Limits on short-range order in an alloy on the Shastry–Sutherland lattice

The infinite Shastry–Sutherland lattice has sites (1,−2), (−2,−1), (2,1), (−1,2), repeated with periods (6,0) and (0,6), with metric R² = x² + y². A fraction θ of the sites hold solute atoms (n = 1), and the rest host atoms (n = 0). Each symmetry class of pairs has a mean P = ⟨nᵢnⱼ⟩ and a Warren–Cowley parameter α = (P − θ²)/(θ − θ²).

class | R² | example | pairs per site
1 | 8 | (4,−1) to (2,1) | 1/2
2 | 10 | (2,1) to (−1,2) | 2
3 | 20 | (−2,−1) to (2,1) | 1
6 | 36 | (−4,1) to (2,1) | 2

Bound α₆ from both sides, over all arrangements with (θ, α₁, α₂, α₃) = (1/2, 0.2, −0.6, 0.25), (1/6, 0.4, −0.15, −0.15), (2/5, 0.6, 0.6, 0.2), (2/5, 0.05, 0.4, 0.5), (1/2, 0.6, −0.7, 0.4), (1/6, −0.15, −0.2, 0.2), (1/3, −0.4, 0.1, −0.4), (1/3, 0.35, −0.5, 0.25) or (2/5, −0.6, −0.25, 0.3).

An inequality that holds in every state of a small cluster can be averaged over all the cluster's symmetry images. That makes it a linear constraint on the moments (θ, P₁, P₂, P₃, P₆) in any configuration, periodic or not. Below, a, b, c, … are the values on a cluster's sites, in order, and brackets give the classes of their pairs. Coexisting domains of periodic structures attain any weighted mean of their moments.

For (1/2, 0.2, −0.6, 0.25), P = (1 + α)/4.
Trivially P₁ ≥ 0, so α₁ ≥ −1. Let I be solute atoms only where x ≡ 1 mod 3 (4-site cell), with moments (1/2, 0, 1/4, 0, 1/2). Pure I attains it.
On the pair a (4,−1), b (2,1) [in class 1], L₁ = ⟨b(1−a)⟩ = θ − P₁ ≥ 0.
P₁ = θ − L₁ ≤ 1/2, so α₁ ≤ 1. Let II be the pure host, with moments (0, 0, 0, 0, 0). Let III be the pure solute, with moments (1, 1, 1, 1, 1). The mixture (1/2) II + (1/2) III attains it.

Now fix α₁ = 0.2, so that P₁ = 3/10.
On the triangle a (2,1), b (−1,2), c (1,4) [bc in class 1; ab, ac in 2], the integer N = a+b+c has ⟨N⟩ = 3θ and ⟨N²⟩ = 3θ + 2P₁ + 4P₂, so (N−1)(N−2) ≥ 0 gives L₂ = 1 − 3θ + P₁ + 2P₂ ≥ 0.
P₂ = (3θ + L₂ − 1 − P₁)/2 ≥ 1/10, so α₂ ≥ −3/5. Let IV be solute atoms only where x ≡ 1 mod 2 (4-site cell), with moments (1/2, 1/2, 0, 1/2, 1/2). The mixture (2/5) I + (3/5) IV attains it.
On the sites of L₂, (b+c−a)(b+c−a−1) ≥ 0 gives L₃ = θ + P₁ − 2P₂ ≥ 0.
P₂ = (θ + P₁ − L₃)/2 ≤ 2/5, so α₂ ≤ 3/5. The mixture (3/10) II + (2/5) I + (3/10) III attains it.

Now fix α₂ = −0.6, so that P₁ = 3/10 and P₂ = 1/10.
On (1,−2), (2,1), (−1,2) [ab, bc in 2; ac in 3], (a+b+c−1)(a+b+c−2) ≥ 0 gives L₄ = 1 − 3θ + 2P₂ + P₃ ≥ 0.
P₃ = 3θ + L₄ − 1 − 2P₂ ≥ 3/10, so α₃ ≥ 1/5. The mixture (2/5) I + (3/5) IV attains it.
On (−2,−1), (2,1) [in class 3], L₅ = ⟨b(1−a)⟩ = θ − P₃ ≥ 0.
P₃ = θ − L₅ ≤ 1/2, so α₃ ≤ 1. Let V be solute atoms only where 3x + y ≡ 1, 11 mod 12 (8-site cell), with moments (1/2, 0, 1/4, 1/2, 0). The mixture (2/5) V + (3/5) IV attains it.

Now fix α₃ = 0.25, so that P₁ = 3/10, P₂ = 1/10 and P₃ = 5/16.
On (1,−2), (2,1), (1,4) [ab, bc in 2; ac in 6], (a+b+c−1)(a+b+c−2) ≥ 0 gives L₆ = 1 − 3θ + 2P₂ + P₆ ≥ 0.
P₆ = 3θ + L₆ − 1 − 2P₂ ≥ 3/10, so α₆ ≥ 1/5. Let VI be solute atoms only where 2x + 3y ≡ 1, 2, 7, 11, 16, 17, 20, 22 mod 24 (16-site cell), with moments (1/2, 1/8, 3/16, 1/4, 1/8). Let VII be solute atoms only where y ≡ 1, 5, 8, 10 mod 12 (8-site cell), with moments (1/2, 1/4, 1/8, 1/4, 1/4). The mixture (1/10) VI + (13/20) VII + (1/4) IV attains it.
On (1,−2), (−1,2), (1,4) [bc in 1; ab in 3; ac in 6], (b+c−a)(b+c−a−1) ≥ 0 gives L₇ = θ + P₁ − P₃ − P₆ ≥ 0.
P₆ = θ + P₁ − P₃ − L₇ ≤ 39/80, so α₆ ≤ 19/20. The mixture (3/8) I + (1/40) V + (3/5) IV attains it. These bounds on α₆ span 38% of a lone pair's range, −1 to 1. They rule out α₆ = 0.

For (1/6, 0.4, −0.15, −0.15), P = (1 + 5α)/36, so P₁ = 1/12, P₂ = 1/144 and P₃ = 1/144.
Trivially P₆ ≥ 0, so α₆ ≥ −1/5. Let VIII be solute atoms only at (4,−7), (−1,−4), (7,−2), (2,1), (−7,2), (−2,5), (8,7), (−5,10), with periods (18,0), (0,18) (36-site cell), with moments (2/9, 0, 0, 0, 0). Let IX be solute atoms only where x + y ≡ 3 mod 12 (8-site cell), with moments (1/4, 1/4, 0, 0, 0). Let X be solute atoms only at (4,−7), (−4,−5), (−7,−4), (1,−2), (10,−1), (2,1), (5,2), (−5,4), (−2,5), (8,7), (−1,8), (7,10), with periods (18,0), (0,18) (36-site cell), with moments (1/3, 0, 1/9, 0, 0). The mixture (187/576) II + (19/64) VIII + (1/3) IX + (1/32) X + (1/72) V attains it.
On the sites of L₇, (a+b−c)(a+b−c−1) ≥ 0 gives L₈ = θ − P₁ + P₃ − P₆ ≥ 0.
P₆ = θ − P₁ + P₃ − L₈ ≤ 13/144, so α₆ ≤ 9/20. Let XI be solute atoms only where x − y ≡ 1 mod 3 (4-site cell), with moments (1/4, 0, 0, 0, 1/4). The mixture (17/48) II + (1/3) XI + (11/36) IX + (1/144) III attains it. These bounds on α₆ span 54% of a lone pair's range, −1/5 to 1.

For (2/5, 0.6, 0.6, 0.2), P = (4 + 6α)/25, so P₁ = 38/125, P₂ = 38/125 and P₃ = 26/125.
On the sites of L₆, (a−b+c)(a−b+c−1) ≥ 0 gives L₉ = θ − 2P₂ + P₆ ≥ 0.
P₆ = 2P₂ + L₉ − θ ≥ 26/125, so α₆ ≥ 1/5. Let XII be solute atoms only where y ≡ 1, 2, 10, 11 mod 12 (8-site cell), with moments (1/2, 1/4, 3/8, 1/4, 1/4). Let XIII be solute atoms only where x + y ≡ 1 mod 4 (8-site cell), with moments (1/2, 1/2, 1/4, 0, 0). The mixture (39/125) II + (48/125) XII + (24/125) XIII + (14/125) III attains it.
P₆ = θ − P₁ + P₃ − L₈ ≤ 38/125, so α₆ ≤ 3/5. The mixture (51/125) II + (24/125) I + (24/125) XIII + (26/125) III attains it. These bounds on α₆ span 24% of a lone pair's range, −2/3 to 1. They rule out α₆ = 0.

For (2/5, 0.05, 0.4, 0.5), P = (4 + 6α)/25, so P₁ = 43/250, P₂ = 32/125 and P₃ = 7/25.
P₆ = 2P₂ + L₉ − θ ≥ 14/125, so α₆ ≥ −1/5. Let XIV be solute atoms only where 2x + 3y ≡ 1, 2, 4, 5, 8, 11, 19, 22 mod 24 (16-site cell), with moments (1/2, 1/8, 5/16, 1/4, 1/8). The mixture (141/500) II + (69/250) V + (6/25) XIV + (3/25) XIII + (41/500) III attains it.
P₆ = θ + P₁ − P₃ − L₇ ≤ 73/250, so α₆ ≤ 11/20. Let XV be solute atoms only where x − y ≡ 1, 11 mod 12 (8-site cell), with moments (1/4, 0, 0, 1/4, 0). The mixture (63/250) II + (6/25) XV + (6/25) I + (12/125) V + (43/250) III attains it. These bounds on α₆ span 45% of a lone pair's range, −2/3 to 1.

For (1/2, 0.6, −0.7, 0.4), P = (1 + α)/4, so P₁ = 2/5, P₂ = 3/40 and P₃ = 7/20.
P₆ = 3θ + L₆ − 1 − 2P₂ ≥ 7/20, so α₆ ≥ 2/5. The mixture (2/5) VII + (1/2) IV + (1/10) XIII attains it.
P₆ = θ − P₁ + P₃ − L₈ ≤ 9/20, so α₆ ≤ 4/5. The mixture (1/5) I + (7/10) IV + (1/10) XIII attains it. These bounds on α₆ span 20% of a lone pair's range, −1 to 1. They rule out α₆ = 0.

For (1/6, −0.15, −0.2, 0.2), P = (1 + 5α)/36, so P₁ = 1/144, P₂ = 0 and P₃ = 1/18.
Trivially P₆ ≥ 0, so α₆ ≥ −1/5. The mixture (9/32) II + (15/32) VIII + (2/9) XV + (1/36) IX attains it.
P₆ = θ + P₁ − P₃ − L₇ ≤ 17/144, so α₆ ≤ 13/20. Let XVI be solute atoms only where y ≡ 1, 5 mod 9 (12-site cell), with moments (1/3, 0, 0, 1/6, 1/6). The mixture (4/9) II + (1/4) XI + (7/24) XVI + (1/72) IV attains it. These bounds on α₆ span 71% of a lone pair's range, −1/5 to 1.

For (1/3, −0.4, 0.1, −0.4), P = (1 + 2α)/9, so P₁ = 1/45, P₂ = 2/15 and P₃ = 1/45.
On a (1,−2), b (2,1), c (−1,2), d (1,4) [cd in 1; ab, bc, bd in 2; ac in 3; ad in 6], N = a−b+c+d has ⟨N⟩ = 2θ and ⟨N²⟩ = 4θ + 2P₁ − 6P₂ + 2P₃ + 2P₆, so N(N−1) ≥ 0 gives L₁₀ = θ + P₁ − 3P₂ + P₃ + P₆ ≥ 0.
P₆ = 3P₂ + L₁₀ − θ − P₁ − P₃ ≥ 1/45, so α₆ ≥ −2/5. Let XVII be solute atoms only at (1,−2), (−2,−1), (2,1), (−1,2), with periods (12,0), (0,12) (16-site cell), with moments (1/4, 0, 1/8, 1/8, 0). Let XVIII be solute atoms only where y ≡ 1, 2 mod 9 (12-site cell), with moments (1/3, 0, 1/6, 0, 1/6). Let XIX be solute atoms only where x − y ≡ 0, 4, 5 mod 9 (12-site cell), with moments (1/3, 1/6, 1/6, 0, 0). Let XX be solute atoms only where 4x + 3y ≡ 1, 5, 8, 10, 14, 16, 19, 23 mod 30 (20-site cell), with moments (2/5, 0, 1/5, 1/10, 1/10). The mixture (4/45) XVII + (3/5) X + (1/15) XVIII + (2/15) XIX + (1/9) XX attains it.
P₆ = θ + P₁ − P₃ − L₇ ≤ 1/3, so α₆ ≤ 1. The mixture (8/45) II + (16/45) XI + (4/9) I + (1/45) III attains it. These bounds on α₆ span 93% of a lone pair's range, −1/2 to 1.

For (1/3, 0.35, −0.5, 0.25), P = (1 + 2α)/9, so P₁ = 17/90, P₂ = 0 and P₃ = 1/6.
On the sites of L₇, (a−b+c)(a−b+c−1) ≥ 0 gives L₁₁ = θ − P₁ − P₃ + P₆ ≥ 0.
P₆ = P₁ + P₃ + L₁₁ − θ ≥ 1/45, so α₆ ≥ −2/5. Let XXI be solute atoms only where x − y ≡ 0, 1, 8 mod 9 (12-site cell), with moments (1/3, 1/6, 0, 1/6, 0). The mixture (4/45) IX + (13/15) XXI + (2/45) IV attains it.
P₆ = θ − P₁ + P₃ − L₈ ≤ 14/45, so α₆ ≤ 9/10. The mixture (26/45) XI + (4/45) IX + (1/3) IV attains it. These bounds on α₆ span 87% of a lone pair's range, −1/2 to 1.

For (2/5, −0.6, −0.25, 0.3), P = (4 + 6α)/25, so P₁ = 2/125, P₂ = 1/10 and P₃ = 29/125.
On a (1,−2), b (4,−1), c (2,1), d (−1,2), e (5,2), f (1,4), add these lines, whose means follow the arrows:
  −(a + b + d + e + f) − 2c → −7θ
  bc + df → 2P₁
  ab + ac + be + cd + ce + cf → 6P₂
  af + de → 2P₆
Over 2⁶ states the least sum is −2, so L₁₂ = 2 − 7θ + 2P₁ + 6P₂ + 2P₆ ≥ 0.
P₆ = (7θ + L₁₂ − 2 − 2P₁ − 6P₂)/2 ≥ 21/250, so α₆ ≥ −19/60. Let XXII be solute atoms only at (4,−7), (−1,−4), (7,−2), (2,1), (−1,2), (4,5), (−4,7), (1,10), with periods (12,0), (6,18) (24-site cell), with moments (1/3, 0, 1/24, 1/6, 1/24). Let XXIII be solute atoms only where x + 2y ≡ 0, 2, 7, 8 mod 9 (12-site cell), with moments (5/12, 0, 1/8, 1/4, 1/12). Let XXIV be solute atoms only where 2x − y ≡ 0, 1, 4, 8, 11, 12 mod 14 (28-site cell), with moments (3/7, 1/14, 3/28, 1/4, 3/28). The mixture (9/125) XVI + (12/125) XXII + (6/125) XXI + (84/125) XXIII + (14/125) XXIV attains it.
P₆ = θ + P₁ − P₃ − L₇ ≤ 23/125, so α₆ ≤ 1/10. The mixture (2/125) II + (69/125) XVI + (19/125) I + (31/125) V + (4/125) IV attains it. These bounds on α₆ span 25% of a lone pair's range, −2/3 to 1.

The searches whose results were kept took 0.2 s, with candidate clusters and inequalities already listed.